# Bounds from the two-particle reduced Hamiltonian: 4 electrons in 4 orbitals of [HC≡C···CH₃···SH]⁻ with C1 1.56 Å from C5 and 3.99 Å from S

The reacting complex [HC≡C···CH₃···SH]⁻, with C1 1.56 Å from C5 and 3.99 Å from S, in a straight line. Bond lengths in Å: S–H9 1.33. We keep 4 electrons in 4 localized RHF/6-31G* orbitals, and freeze the other 36. Filled in the mean field: 1 = σ(S–H9), 2 = p(S). Empty: 3 = σ*(C1–C5), 4 = σ*(S–H9).

H = Σ h_pq E_pq + ½ Σ (pq|rs) (E_pq E_rs − δ_qr E_ps), where E_pq = a†_p↑ a_q↑ + a†_p↓ a_q↓. It is defined by these rounded integrals, in units of 5 millihartree, with h_pq = h_qp and (pq|rs) = (qp|rs) = (rs|pq). Any others are zero.
h11 = −354, h22 = −248, h33 = 44, h44 = −203, h14 = −12, h23 = −6
(11|11) = 124, (11|22) = 75, (11|33) = 23, (11|44) = 108, (22|22) = 87, (22|33) = 25, (22|44) = 75, (33|33) = 128, (33|44) = 23, (44|44) = 104
(12|12) = 5, (14|14) = 26, (24|24) = 4
(11|14) = −10, (11|23) = 2, (22|14) = 13, (22|23) = 2, (33|12) = 1, (33|14) = 1, (33|23) = −2, (44|14) = −9, (44|23) = 2
(12|24) = 4, (14|23) = 1

Proved bounds are rounded outwards, and the gaps between them come from the printed numbers. Means, estimates and other approximate numbers below are rounded one at a time, so a list of them can miss its exact total in the last digit, and one that shows as zero may just be small. The bounds and gains that are used to compare choices come from unrounded coefficients, so a proof with rounded ones can differ from them. Choices that are combined are tuned again together, so their gains do not simply add.

The aim is to bound the lowest energy E of 4 electrons from below, with a proof that diagonalizes only a two-particle matrix.

## A trial state

H is small enough to diagonalize numerically, so we use the ground state and its energy to choose a short trial state, allowing up to nine configurations and 36 determinants in all. For an upper bound, mix these configurations, where |2200⟩ means a†_1↑ a†_1↓ a†_2↑ a†_2↓ acting on the vacuum, and so on:
φ1 = |2200⟩
φ2 = |0202⟩
The determinant |2200⟩ has the energy −2·354 − 2·248 + 124 + 87 + 4·75 − 2·5 = −703. By the Slater–Condon rules, the lower triangle of ⟨φi|H + 703|φj⟩ is
φ1: 0
φ2: 26, 284
Take ψ = 10 φ1 − φ2. Then ⟨ψ|H + 703|ψ⟩ = −236 and ⟨ψ|ψ⟩ = 101, so E ≤ −703 − 236/101 ≤ −705.33.

## Putting every pair in the lowest pair state

Each of N particles belongs to N − 1 pairs, so H is the sum over all pairs of M/(N − 1), where M = h(1) + h(2) + (N − 1) v(1, 2) is Coleman's reduced Hamiltonian for two particles, and v is the repulsion. If M's lowest eigenvalue is m, then M − m is a sum of projectors on pair states, each of which contributes the square of an operator that removes a pair. There are N(N − 1)/2 pairs, so E ≥ N m/2.

Write s12 for the singlet pair state of orbitals 1 and 2, t12 for their triplets, and so on. The diagonal of M is 2 h_pp + (N − 1)(pp|pp) for s_pp, and h_pp + h_qq + (N − 1)((pp|qq) ± (pq|pq)) for s_pq and t_pq. All eigenvalues below include the off-diagonal elements too, and were bounded in exact arithmetic.

With N = 4 electrons, the diagonal is
s11 −336, s12 −362, s13 −241, s14 −155, s22 −235, s23 −129, s24 −214, s33 472, s34 −90, s44 −94
t12 −392, t13 −241, t14 −311, t23 −129, t24 −238, t34 −90
Its lowest singlet and triplet eigenvalues are at least −371.69 and −393.48, so E ≥ −2·393.48 = −786.96.

The same can be done with the 4 holes. The completely filled state has the energy 167. Holes repel each other as electrons do, and their one-particle matrix is minus the Fock matrix of that state, h′_pq = −h_pq − Σ_r (2 (pq|rr) − (pr|rq)):
h′11 = −151, h′22 = −180, h′33 = −314, h′44 = −283, h′12 = −2, h′14 = 7, h′23 = −2

With N = 4 holes, the diagonal is
s11 70, s12 −91, s13 −396, s14 −32, s22 −99, s23 −419, s24 −226, s33 −244, s34 −528, s44 −254
t12 −121, t13 −396, t14 −188, t23 −419, t24 −250, t34 −528
Its lowest singlet and triplet eigenvalues are at least −528.81 and −528.82, so E ≥ 167 − 2·528.82 = −890.64.

Electrons do better, so go on with electrons. The bound is still about 81.6 below the upper bound.

## Limits on how the pairs can be distributed

From now on let s12 and t12 also stand for the mean numbers of electron pairs in those states, and n1 for the mean number of electrons in orbital 1. Counting pairs gives 3 n1 = 2 s11 + Σ_q (s1q + t1q), over q ≠ 1. The bound lets all 6 pairs sit in one state, which fermions can't do. None of these quantities can be negative:
- 3 − Σ s, summed over all singlet states, which is half the excess of the total spin squared over its least value.
- 1 − n_p + s_pp, 2 − n_p − n_q + 2 s_pq and 6 − 3 n_p − 3 n_q + 2 t_pq, from squaring the operators that add a pair of electrons (the Q condition).
- n_p − 2 s_pp, n_p + s_pq − t_pq and 3 n_p − 3 s_pq − t_pq, from squaring the operators that flip a spin in p, or move a particle from p to q without or with a spin matrix (the G condition).
Subtracting any positive multiples of them from H only lowers it, and changes only the diagonal of M and a constant. Subtracting x s_pq or x t_pq lowers that element by 3x, and subtracting x n_p lowers each element by x for each of its particles in p.

Optimizing all 45 quantities together shows that they could raise the bound to about −728.68 (computed, not proved), and we look for a short proof that comes close to that. We add a few quantities at a time, and stop when the rest would close little of the gap to the upper bound.

## Round 1

The bound so far would be reached by about these numbers of pairs, after sharing out any under 0.1 among the rest:
t12 = 6
They imply n ≈ (2.00, 2.00, 0.00, 0.00), against (1.98, 2.00, 0.00, 0.02) in ψ. By itself a quantity can help only if it is negative for these numbers, and it can be used most heavily if it is nearly zero in ψ. Each table has a selection of the quantities not yet subtracted. Of those that are clearly negative, it has up to seven that are most negative compared with their effect on M, and any with Σ s. Of those that are clearly positive, it has the one that is smallest in ψ. The last column is what each quantity would add alone, with the best multiples (computed, not proved).

| quantity | for these numbers | in ψ | gain |
| --- | --- | --- | --- |
| 3 − Σ s | 3.00 | 0.00 | 0.0 |
| 1 − n1 + s11 | −1.00 | 0.01 | 12.8 |
| 1 − n2 + s22 | −1.00 | 0.00 | 23.7 |
| 2 − n1 − n2 + 2 s12 | −2.00 | 0.00 | 7.5 |
| n1 + s12 − t12 | −4.00 | 0.00 | 15.0 |
| n2 + s12 − t12 | −4.00 | 0.02 | 14.8 |

Optimizing these together, and leaving out those that add little, leads us to subtract
20.3(3 − Σ s) + 54.5(1 − n2 + s22) + 14.2(n2 + s12 − t12)

This leaves the constant 115.4 to pay, and the diagonal of M becomes
s11 −275.1, s12 −303.4, s13 −180.1, s14 −94.1, s22 −257, s23 −27.8, s24 −112.8, s33 532.9, s34 −29.1, s44 −33.1
t12 −309.1, t13 −241, t14 −311, t23 −88.7, t24 −197.7, t34 −90
Its lowest singlet and triplet eigenvalues are at least −311.14 and −311.13, so E ≥ −2·311.14 − 115.4 = −737.68.

## Round 2

The bound so far would be reached by about these numbers of pairs, after sharing out any under 0.1 among the rest:
s11 = 1.74, s12 = 1.01, s22 = 0.16, t12 = 2.21, t14 = 0.88
They imply n ≈ (2.53, 1.18, 0.00, 0.29).

| quantity | for these numbers | in ψ | gain |
| --- | --- | --- | --- |
| n1 − 2 s11 | −0.95 | 0.00 | 6.4 |
| n2 − 2 s22 | 0.86 | 0.00 | 0.0 |
| 6 − 3 n1 − 3 n2 + 2 t12 | −0.70 | 0.00 | 5.8 |
| 3 n2 − 3 s12 − t12 | −1.70 | 0.06 | 6.8 |
| 2 − n1 − n3 + 2 s13 | −0.53 | 0.02 | 6.7 |
| 6 − 3 n1 − 3 n3 + 2 t13 | −1.58 | 0.06 | 6.8 |
| 2 − n1 − n4 + 2 s14 | −0.82 | 0.00 | 4.8 |
| n4 + s14 − t14 | −0.59 | 0.02 | 3.5 |

Optimizing these together with the ones subtracted earlier, and leaving out those that add little, leads us to subtract, in all,
16.6(3 − Σ s) + 4.5(n1 − 2 s11) + 49.8(1 − n2 + s22) + 16.8(n2 + s12 − t12) + 4.6(3 n2 − 3 s12 − t12)

This leaves the constant 99.6 to pay, and the diagonal of M becomes
s11 −268.2, s12 −306.5, s13 −195.7, s14 −109.7, s22 −296.2, s23 −60, s24 −145, s33 521.8, s34 −40.2, s44 −44.2
t12 −313.1, t13 −245.5, t14 −315.5, t23 −109.8, t24 −218.8, t34 −90
Its lowest singlet and triplet eigenvalues are at least −315.46 and −315.5, so E ≥ −2·315.5 − 99.6 = −730.6.

## Where the slack is

As we saw, all the quantities together give about −728.68. They only change the diagonal of M. The full D, Q and G conditions, whose squares also mix different orbitals, would give about −705.43 with the same limit on the spin (both computed, not proved).

The lower bound is at most 25.27 below the upper bound. Evaluating each nonnegative part in ψ shows where that slack lies.

| part | slack |
| --- | --- |
| 16.6(3 − Σ s) | 0.00 |
| 4.5(n1 − 2 s11) | 0.00 |
| 49.8(1 − n2 + s22) | 0.00 |
| 16.8(n2 + s12 − t12) | 0.33 |
| 4.6(3 n2 − 3 s12 − t12) | 0.27 |
| the pairs above the lowest eigenvalue of M | 24.66 |
| rounding of the total and of the rows above | 0.01 |

## Result

So −730.60 ≤ E ≤ −705.33 is proved for this Hamiltonian. The window is 25.27 wide (about 126 millihartree). Diagonalizing in floating point gives E ≈ −705.43, which isn't part of the proof.

# The same method for 4 electrons in 4 orbitals of [HC≡C···CH₃···SH]⁻ with C1 1.75 Å from C5 and 2.50 Å from S

The reacting complex [HC≡C···CH₃···SH]⁻, with C1 1.75 Å from C5 and 2.50 Å from S, in a straight line. Bond lengths in Å: S–H9 1.33. We keep 4 electrons in 4 localized RHF/6-31G* orbitals, and freeze the other 36. Filled in the mean field: 1 = σ(S–H9), 2 = p(S). Empty: 3 = σ*(C1–C5), 4 = σ*(S–H9).

H = Σ h_pq E_pq + ½ Σ (pq|rs) (E_pq E_rs − δ_qr E_ps), where E_pq = a†_p↑ a_q↑ + a†_p↓ a_q↓. It is defined by these rounded integrals, in units of 5 millihartree, with h_pq = h_qp and (pq|rs) = (qp|rs) = (rs|pq). Any others are zero.
h11 = −359, h22 = −255, h33 = −38, h44 = −208, h12 = −1, h13 = −2, h14 = −12, h23 = −23, h24 = 1, h34 = −1
(11|11) = 124, (11|22) = 75, (11|33) = 37, (11|44) = 108, (22|22) = 88, (22|33) = 43, (22|44) = 75, (33|33) = 117, (33|44) = 37, (44|44) = 104
(12|12) = 5, (14|14) = 26, (23|23) = 4, (24|24) = 4
(11|12) = 1, (11|13) = 1, (11|14) = −10, (11|23) = 8, (11|24) = −1, (11|34) = 1, (22|14) = 13, (22|23) = 8, (33|12) = 2, (33|13) = 1, (33|14) = 3, (33|23) = −11, (33|24) = 1, (44|13) = 1, (44|14) = −9, (44|23) = 8, (44|24) = −1
(12|13) = 1, (12|23) = −1, (12|24) = 4, (12|34) = 1, (13|24) = 1, (14|23) = 2, (24|34) = 1

The aim is to bound the lowest energy E of 4 electrons from below, with a proof that diagonalizes only a two-particle matrix.

## A trial state

H is small enough to diagonalize numerically, so we use the ground state and its energy to choose a short trial state, allowing up to nine configurations and 36 determinants in all. For an upper bound, mix these configurations, where |2200⟩ means a†_1↑ a†_1↓ a†_2↑ a†_2↓ acting on the vacuum, and so on:
φ1 = |2200⟩
φ2 = |0202⟩
The determinant |2200⟩ has the energy −2·359 − 2·255 + 124 + 88 + 4·75 − 2·5 = −726. By the Slater–Condon rules, the lower triangle of ⟨φi|H + 726|φj⟩ is
φ1: 0
φ2: 26, 284
Take ψ = 10 φ1 − φ2. Then ⟨ψ|H + 726|ψ⟩ = −236 and ⟨ψ|ψ⟩ = 101, so E ≤ −726 − 236/101 ≤ −728.33.

## Putting every pair in the lowest pair state

All eigenvalues below include the off-diagonal elements too, and were bounded in exact arithmetic.

With N = 4 electrons, the diagonal is
s11 −346, s12 −374, s13 −286, s14 −165, s22 −246, s23 −152, s24 −226, s33 275, s34 −135, s44 −104
t12 −404, t13 −286, t14 −321, t23 −176, t24 −250, t34 −135
Its lowest singlet and triplet eigenvalues are at least −385.03 and −405.59, so E ≥ −2·405.59 = −811.18.

The same can be done with the 4 holes. The completely filled state has the energy 135. Holes repel each other as electrons do, and their one-particle matrix is minus the Fock matrix of that state, h′_pq = −h_pq − Σ_r (2 (pq|rr) − (pr|rq)):
h′11 = −174, h′22 = −206, h′33 = −309, h′44 = −306, h′12 = −4, h′13 = −3, h′14 = 3, h′23 = −4, h′34 = −1

With N = 4 holes, the diagonal is
s11 24, s12 −140, s13 −372, s14 −78, s22 −148, s23 −374, s24 −275, s33 −267, s34 −504, s44 −300
t12 −170, t13 −372, t14 −234, t23 −398, t24 −299, t34 −504
Its lowest singlet and triplet eigenvalues are at least −507.28 and −506.5, so E ≥ 135 − 2·507.28 = −879.56.

Electrons do better, so go on with electrons. The bound is still about 82.9 below the upper bound.

## Limits on how the pairs can be distributed

From now on let s12 and t12 also stand for the mean numbers of electron pairs in those states, and n1 for the mean number of electrons in orbital 1. Counting pairs gives 3 n1 = 2 s11 + Σ_q (s1q + t1q), over q ≠ 1. None of these quantities can be negative:
- 3 − Σ s, summed over all singlet states, which is half the excess of the total spin squared over its least value.
- 1 − n_p + s_pp, 2 − n_p − n_q + 2 s_pq and 6 − 3 n_p − 3 n_q + 2 t_pq, from squaring the operators that add a pair of electrons (the Q condition).
- n_p − 2 s_pp, n_p + s_pq − t_pq and 3 n_p − 3 s_pq − t_pq, from squaring the operators that flip a spin in p, or move a particle from p to q without or with a spin matrix (the G condition).
Subtracting x s_pq or x t_pq lowers that element by 3x, and subtracting x n_p lowers each element by x for each of its particles in p.

Optimizing all 45 quantities together shows that they could raise the bound to about −755.48 (computed, not proved), and we look for a short proof that comes close to that.

## Round 1

The bound so far would be reached by about these numbers of pairs, after sharing out any under 0.1 among the rest:
t12 = 6
They imply n ≈ (2.00, 2.00, 0.00, 0.00), against (1.98, 2.00, 0.00, 0.02) in ψ. The last column is what each quantity would add alone, with the best multiples (computed, not proved).

| quantity | for these numbers | in ψ | gain |
| --- | --- | --- | --- |
| 3 − Σ s | 3.00 | 0.00 | 0.0 |
| 1 − n1 + s11 | −1.00 | 0.01 | 13.7 |
| 1 − n2 + s22 | −1.00 | 0.00 | 25.4 |
| 2 − n1 − n2 + 2 s12 | −2.00 | 0.00 | 7.4 |
| n1 + s12 − t12 | −4.00 | 0.00 | 14.5 |
| n2 + s12 − t12 | −4.00 | 0.02 | 14.4 |

Optimizing these together, and leaving out those that add little, leads us to subtract
19.9(3 − Σ s) + 55.7(1 − n2 + s22) + 13.6(n2 + s12 − t12)

This leaves the constant 115.4 to pay, and the diagonal of M becomes
s11 −286.3, s12 −313, s13 −226.3, s14 −105.3, s22 −269.2, s23 −50.2, s24 −124.2, s33 334.7, s34 −75.3, s44 −44.3
t12 −321.1, t13 −286, t14 −321, t23 −133.9, t24 −207.9, t34 −135
Its lowest singlet and triplet eigenvalues are at least −324.45 and −324.44, so E ≥ −2·324.45 − 115.4 = −764.3.

## Round 2

The bound so far would be reached by about these numbers of pairs, after sharing out any under 0.1 among the rest:
s11 = 1.73, s12 = 1, s22 = 0.18, t12 = 2.23, t14 = 0.86
They imply n ≈ (2.52, 1.20, 0.00, 0.29).

| quantity | for these numbers | in ψ | gain |
| --- | --- | --- | --- |
| n1 − 2 s11 | −0.94 | 0.00 | 6.5 |
| n2 − 2 s22 | 0.84 | 0.00 | 0.0 |
| 3 n2 − 3 s12 − t12 | −1.64 | 0.06 | 6.8 |
| 2 − n1 − n3 + 2 s13 | −0.52 | 0.02 | 5.4 |
| 6 − 3 n1 − 3 n3 + 2 t13 | −1.55 | 0.06 | 6.8 |
| 2 − n1 − n4 + 2 s14 | −0.80 | 0.00 | 4.8 |
| 6 − 3 n1 − 3 n4 + 2 t14 | −0.69 | 0.00 | 7.2 |
| n4 + s14 − t14 | −0.57 | 0.02 | 3.3 |

Optimizing these together with the ones subtracted earlier, and leaving out those that add little, leads us to subtract, in all,
32.4(1 − n2 + s22) + 6.1(n2 + s12 − t12) + 3.1(3 n2 − 3 s12 − t12) + 10.7(6 − 3 n1 − 3 n4 + 2 t14)

This leaves the constant 96.6 to pay, and the diagonal of M becomes
s11 −281.8, s12 −315.3, s13 −253.9, s14 −100.8, s22 −309.2, s23 −135, s24 −176.9, s33 275, s34 −102.9, s44 −39.8
t12 −327.3, t13 −253.9, t14 −321, t23 −159, t24 −200.9, t34 −102.9
Its lowest singlet and triplet eigenvalues are at least −329.64 and −329.66, so E ≥ −2·329.66 − 96.6 = −755.92.

## Where the slack is

As we saw, all the quantities together give about −755.48. They only change the diagonal of M. The full D, Q and G conditions, whose squares also mix different orbitals, would give about −728.56 with the same limit on the spin (both computed, not proved).

The lower bound is at most 27.59 below the upper bound.

| part | slack |
| --- | --- |
| 32.4(1 − n2 + s22) | 0.00 |
| 6.1(n2 + s12 − t12) | 0.12 |
| 3.1(3 n2 − 3 s12 − t12) | 0.18 |
| 10.7(6 − 3 n1 − 3 n4 + 2 t14) | 0.00 |
| the pairs above the lowest eigenvalue of M | 27.28 |
| rounding of the total and of the rows above | 0.01 |

## Result

So −755.92 ≤ E ≤ −728.33 is proved for this Hamiltonian. The window is 27.59 wide (about 138 millihartree). Diagonalizing in floating point gives E ≈ −728.54, which isn't part of the proof.

# The same method for one C–S σ bond and one S–H σ bond of [HC≡C···CH₃···SH]⁻ with C1 2.21 Å from C5 and 2.04 Å from S

The reacting complex [HC≡C···CH₃···SH]⁻, with C1 2.21 Å from C5 and 2.04 Å from S, in a straight line. Bond lengths in Å: S–H9 1.33. We keep 4 electrons in 4 localized RHF/6-31G* orbitals, and freeze the other 36. Filled in the mean field: 1 = σ(S–H9), 2 = σ(C1–S). Empty: 3 = σ*(C1–S), 4 = σ*(S–H9).

H = Σ h_pq E_pq + ½ Σ (pq|rs) (E_pq E_rs − δ_qr E_ps), where E_pq = a†_p↑ a_q↑ + a†_p↓ a_q↓. It is defined by these rounded integrals, in units of 5 millihartree, with h_pq = h_qp and (pq|rs) = (qp|rs) = (rs|pq). Any others are zero.
h11 = −369, h22 = −319, h33 = −162, h44 = −217, h12 = −31, h13 = 7, h14 = −12, h23 = 29, h24 = −13, h34 = 3
(11|11) = 125, (11|22) = 72, (11|33) = 55, (11|44) = 109, (22|22) = 106, (22|33) = 85, (22|44) = 72, (33|33) = 101, (33|44) = 54, (44|44) = 105
(12|12) = 4, (13|13) = 2, (14|14) = 27, (23|23) = 20, (24|24) = 4, (34|34) = 2
(11|12) = 6, (11|13) = −1, (11|14) = −10, (11|23) = −13, (11|24) = 5, (11|34) = −3, (22|12) = 4, (22|13) = −3, (22|14) = 12, (22|23) = −5, (22|24) = 4, (22|34) = −2, (33|12) = 1, (33|13) = −4, (33|14) = 7, (33|23) = 16, (33|24) = 2, (33|34) = −1, (44|12) = 3, (44|14) = −10, (44|23) = −14, (44|24) = 2, (44|34) = −1
(12|13) = −2, (12|23) = −1, (12|24) = 3, (12|34) = −2, (13|14) = −1, (13|23) = −1, (13|24) = −2, (13|34) = 1, (14|23) = −5, (14|34) = 1, (23|24) = −1, (24|34) = −2

The aim is to bound the lowest energy E of 4 electrons from below, with a proof that diagonalizes only a two-particle matrix.

## A trial state

H is small enough to diagonalize numerically, so we use the ground state and its energy to choose a short trial state, allowing up to nine configurations and 36 determinants in all. For an upper bound, mix these configurations, where |2200⟩ means a†_1↑ a†_1↓ a†_2↑ a†_2↓ acting on the vacuum, and so on:
φ1 = |2200⟩
φ2 = |0202⟩
φ3 = |2020⟩
φ4 = |↑↑↓↓⟩ − 2|↑↓↑↓⟩ + |↑↓↓↑⟩ + |↓↑↑↓⟩ − 2|↓↑↓↑⟩ + |↓↓↑↑⟩
The determinant |2200⟩ has the energy −2·369 − 2·319 + 125 + 106 + 4·72 − 2·4 = −865. By the Slater–Condon rules, the lower triangle of ⟨φi|H + 865|φj⟩ is
φ1: 0
φ2: 27, 284
φ3: 20, 0, 245
φ4: −30, −18, −18, 3186
Take ψ = 100 φ1 − 9 φ2 − 8 φ3 + φ4. Then ⟨ψ|H + 865|ψ⟩ = −44118 and ⟨ψ|ψ⟩ = 10157, so E ≤ −865 − 44118/10157 ≤ −869.34.

## Putting every pair in the lowest pair state

All eigenvalues below include the off-diagonal elements too, and were bounded in exact arithmetic.

With N = 4 electrons, the diagonal is
s11 −363, s12 −460, s13 −360, s14 −178, s22 −320, s23 −166, s24 −308, s33 −21, s34 −211, s44 −119
t12 −484, t13 −372, t14 −340, t23 −286, t24 −332, t34 −223
Its lowest singlet and triplet eigenvalues are at least −476.78 and −485.83, so E ≥ −2·485.83 = −971.66.

The same can be done with the 4 holes. The completely filled state has the energy −27. Holes repel each other as electrons do, and their one-particle matrix is minus the Fock matrix of that state, h′_pq = −h_pq − Σ_r (2 (pq|rr) − (pr|rq)):
h′11 = −195, h′22 = −217, h′33 = −303, h′44 = −325, h′12 = 12, h′13 = 4, h′14 = −2, h′23 = 10, h′24 = −7, h′34 = 7

With N = 4 holes, the diagonal is
s11 −15, s12 −184, s13 −327, s14 −112, s22 −116, s23 −205, s24 −314, s33 −303, s34 −460, s44 −335
t12 −208, t13 −339, t14 −274, t23 −325, t24 −338, t34 −472
Its lowest singlet and triplet eigenvalues are at least −472.59 and −478.51, so E ≥ −27 − 2·478.51 = −984.02.

Electrons do better, so go on with electrons. The bound is still about 102.3 below the upper bound.

## Limits on how the pairs can be distributed

From now on let s12 and t12 also stand for the mean numbers of electron pairs in those states, and n1 for the mean number of electrons in orbital 1. Counting pairs gives 3 n1 = 2 s11 + Σ_q (s1q + t1q), over q ≠ 1. None of these quantities can be negative:
- 3 − Σ s, summed over all singlet states, which is half the excess of the total spin squared over its least value.
- 1 − n_p + s_pp, 2 − n_p − n_q + 2 s_pq and 6 − 3 n_p − 3 n_q + 2 t_pq, from squaring the operators that add a pair of electrons (the Q condition).
- n_p − 2 s_pp, n_p + s_pq − t_pq and 3 n_p − 3 s_pq − t_pq, from squaring the operators that flip a spin in p, or move a particle from p to q without or with a spin matrix (the G condition).
Subtracting x s_pq or x t_pq lowers that element by 3x, and subtracting x n_p lowers each element by x for each of its particles in p.

Optimizing all 45 quantities together shows that they could raise the bound to about −905.51 (computed, not proved), and we look for a short proof that comes close to that.

## Round 1

The bound so far would be reached by about these numbers of pairs, after sharing out any under 0.1 among the rest:
t12 = 6
They imply n ≈ (2.00, 2.00, 0.00, 0.00), against (1.98, 1.99, 0.01, 0.02) in ψ. The last column is what each quantity would add alone, with the best multiples (computed, not proved).

| quantity | for these numbers | in ψ | gain |
| --- | --- | --- | --- |
| 3 − Σ s | 3.00 | 0.00 | 0.0 |
| 1 − n1 + s11 | −1.00 | 0.01 | 35.0 |
| 1 − n2 + s22 | −1.00 | 0.01 | 50.1 |
| 2 − n1 − n2 + 2 s12 | −2.00 | 0.00 | 3.3 |
| n1 + s12 − t12 | −4.00 | 0.01 | 6.3 |
| n2 + s12 − t12 | −4.00 | 0.02 | 6.3 |

Optimizing these together, and leaving out those that add little, leads us to subtract
9.3(3 − Σ s) + 20.5(1 − n1 + s11) + 73.4(1 − n2 + s22)

This leaves the constant 121.8 to pay, and the diagonal of M becomes
s11 −355.6, s12 −338.2, s13 −311.6, s14 −129.6, s22 −365.5, s23 −64.7, s24 −206.7, s33 6.9, s34 −183.1, s44 −91.1
t12 −390.1, t13 −351.5, t14 −319.5, t23 −212.6, t24 −258.6, t34 −223
Its lowest singlet and triplet eigenvalues are at least −392.44 and −392.43, so E ≥ −2·392.44 − 121.8 = −906.68.

## Where the slack is

As we saw, all the quantities together give about −905.51. They only change the diagonal of M. The full D, Q and G conditions, whose squares also mix different orbitals, would give about −869.81 with the same limit on the spin (both computed, not proved).

The lower bound is at most 37.34 below the upper bound.

| part | slack |
| --- | --- |
| 9.3(3 − Σ s) | 0.00 |
| 20.5(1 − n1 + s11) | 0.16 |
| 73.4(1 − n2 + s22) | 0.46 |
| the pairs above the lowest eigenvalue of M | 36.71 |
| rounding of the total and of the rows above | 0.01 |

## Result

So −906.68 ≤ E ≤ −869.34 is proved for this Hamiltonian. The window is 37.34 wide (about 187 millihartree). Diagonalizing in floating point gives E ≈ −869.65, which isn't part of the proof.